Density-matrix conditions for a seven-site cluster with 13 bonds in the extended Hubbard model

The seven sites have one orbital each, and the 13 bonds are 1–2–…–7, 2–4, 2–5, 2–6, 3–6, 3–7, 4–7 and 5–7. The Hamiltonian is H = −t Σ hᵢⱼ + U Σ nᵢ↑nᵢ↓ + V Σ (nᵢ − 1)(nⱼ − 1), where hᵢⱼ = Σσ (c†ᵢσ cⱼσ + h.c.) hops along a bond. Here t = 1, U = 8 and V = 1.5 on the bonds, so energies are in units of t.

We bound E₀, the lowest energy of this finite lattice model with seven electrons and any spin, by minimizing ⟨H⟩ under conditions that every two-electron density matrix obeys. The dual solutions are verified in interval arithmetic.

Bounds are rounded outwards (lower ones down, upper ones up, after a tiny safety margin that can shift even round values). Gaps, gains and their percentages come from the printed numbers.

The one-electron levels are −4.043, −0.743, 0 (twice), 0.612, 2 and 2.174, so seven free electrons leave an open shell, with three in the two orbitals at 0. The best determinant found gives E₀ ≤ −2.610 and a Lanczos vector of spin 1/2 over 1225 determinants gives E₀ ≤ −3.190, a correlation energy of 0.580.

Averaged over spin rotations and the eight permutations of the sites that preserve H, the one- and two-electron density matrices have 168 distinct entries, which fix ⟨H⟩ and are tied by ⟨Σnᵢ⟩ = 7 and ⟨c†c(Σnᵢ − 7)⟩ = 0. Condition D asks for ⟨A†A⟩ ≥ 0 for every combination A of products cc, which gives blocks of 28 singlet and 21 triplet pairs. Alone, it lets all 21 electron pairs take the ground state of two electrons with the one-body terms divided by 6, after the products of charges are expanded. That energy is at least −2.5289 for a singlet and −2.4361 for a triplet, so E₀ ≥ 19.5 + 21×(−2.5289) = −33.6069. This puts 4.22 electrons in one orbital.

Q does the same for c†c†, and G for c†c less a constant, with 49 charge and 49 spin operators. T1 and T2 ask for ⟨A†A + AA†⟩ ≥ 0 with A made of ccc or of c†cc, in which three-electron terms cancel; T2 has 343 spin-½ and 147 spin-3/2 operators. Symmetry splits the blocks further.

conditions | largest block | seconds | E₀ ≥ | gap/correlation energy
DQ | 13 | 0.04 | −19.501 | 2812%
DG | 19 | 0.08 | −4.140 | 164%
DQG | 19 | 0.1 | −3.975 | 135%
DQG + T1 | 34 | 0.2 | −3.637 | 77%
DQG + T2 terms within a bond | 28 | 0.1 | −3.963 | 133%
DQG + T2 terms on any two sites | 49 | 0.2 | −3.736 | 94%
DQG + T1 + T2 | 106 | 0.9 | −3.431 | 42%
DQG at Sᶻ = ½, without the spin average | 37 | 0.3 | −3.861 | 116%

The optima found violate the missing conditions by these lowest eigenvalues, for A with a unit vector of coefficients over distinct products of spin orbitals.

optimum | Q (singlet, triplet) | G (charge, spin) | T1 (spin ½, 3/2) | T2 (spin ½, 3/2)
D | −2.1, −2.1 | −7.1, −11 | −2.2, −2.2 | −11, −11
DQ | imposed | −2.5, −1.5 | −0.50, −0.50 | −2.5, −1.5
DG | −0.14, ≥ 0 | imposed | −0.21, −0.029 | −0.23, −0.070
DQG | imposed | imposed | −0.10, −0.026 | −0.13, −0.072
DQG + T1 | imposed | imposed | imposed | −0.034, −0.044

A most violated T2 operator at the DQG optimum has 2%, 72% and 26% of its weight on one, two and three sites. Of the 0.544 that T1 and T2 gain together, T1 alone brings 62% and T2 within bonds 2%. Taking one block out of DQG lowers its unrounded bound by 7.724 for G's charge block, 0.436 for G's spin block, 0.206 for D's singlets and 0.165 for Q's singlets, and by under 0.001 for D's triplets or Q's triplets. Some of the uncertified optimal moments compare with the symmetry-averaged trial state's as follows.

moment | DQ | DQG | all five | trial state
⟨n₁⟩ | 1.000 | 1.006 | 1.007 | 1.013
⟨n₂⟩ | 1.000 | 1.000 | 1.012 | 1.042
⟨n₃⟩ | 1.000 | 0.999 | 0.993 | 0.973
⟨n₇⟩ | 1.000 | 0.998 | 1.011 | 1.055
⟨n₁↑n₁↓⟩ | 0.000 | 0.035 | 0.039 | 0.046
⟨n₂↑n₂↓⟩ | 0.000 | 0.069 | 0.082 | 0.089
⟨n₃↑n₃↓⟩ | 0.000 | 0.054 | 0.055 | 0.043
⟨n₇↑n₇↓⟩ | 0.000 | 0.049 | 0.061 | 0.065
⟨h₁₂⟩ | 0.000 | 0.847 | 0.918 | 1.009
⟨h₂₃⟩ | 0.000 | 0.424 | 0.357 | 0.266
⟨h₃₄⟩ | 0.000 | 0.490 | 0.503 | 0.622
⟨h₃₇⟩ | 0.000 | 0.463 | 0.421 | 0.268
⟨S₁·S₂⟩ | 0.000 | −0.510 | −0.547 | −0.623
⟨S₂·S₃⟩ | 0.000 | −0.089 | −0.056 | −0.005
⟨S₃·S₄⟩ | 0.000 | −0.171 | −0.226 | −0.416
⟨S₃·S₇⟩ | 0.000 | −0.137 | −0.137 | −0.004
natural occupation 3 | 1.000 | 1.150 | 1.077 | 1.000
natural occupation 4 | 1.000 | 1.150 | 1.077 | 1.000
natural occupation 5 | 1.000 | 0.758 | 0.776 | 0.958

As the electron number N varies, the first three rungs give these lower bounds.

N | best determinant | trial spin | E₀ ≤ | DQ | DG | DQG | last gap/correlation energy
3 | −2.803 | 1/2 | −3.389 | −4.553 | −3.518 | −3.515 | 22%
4 | −4.741 | 0 | −5.367 | −9.099 | −5.689 | −5.687 | 51%
5 | −5.293 | 1/2 | −6.010 | −13.716 | −6.623 | −6.575 | 79%
6 | −4.889 | 0 | −5.845 | −18.180 | −6.516 | −6.484 | 67%
7 | −2.610 | 1/2 | −3.190 | −19.501 | −4.140 | −3.975 | 135%
8 | 3.649 | 0 | 2.993 | −10.215 | 0.927 | 1.832 | 177%
9 | 11.518 | 1/2 | 10.367 | 1.851 | 8.052 | 9.852 | 45%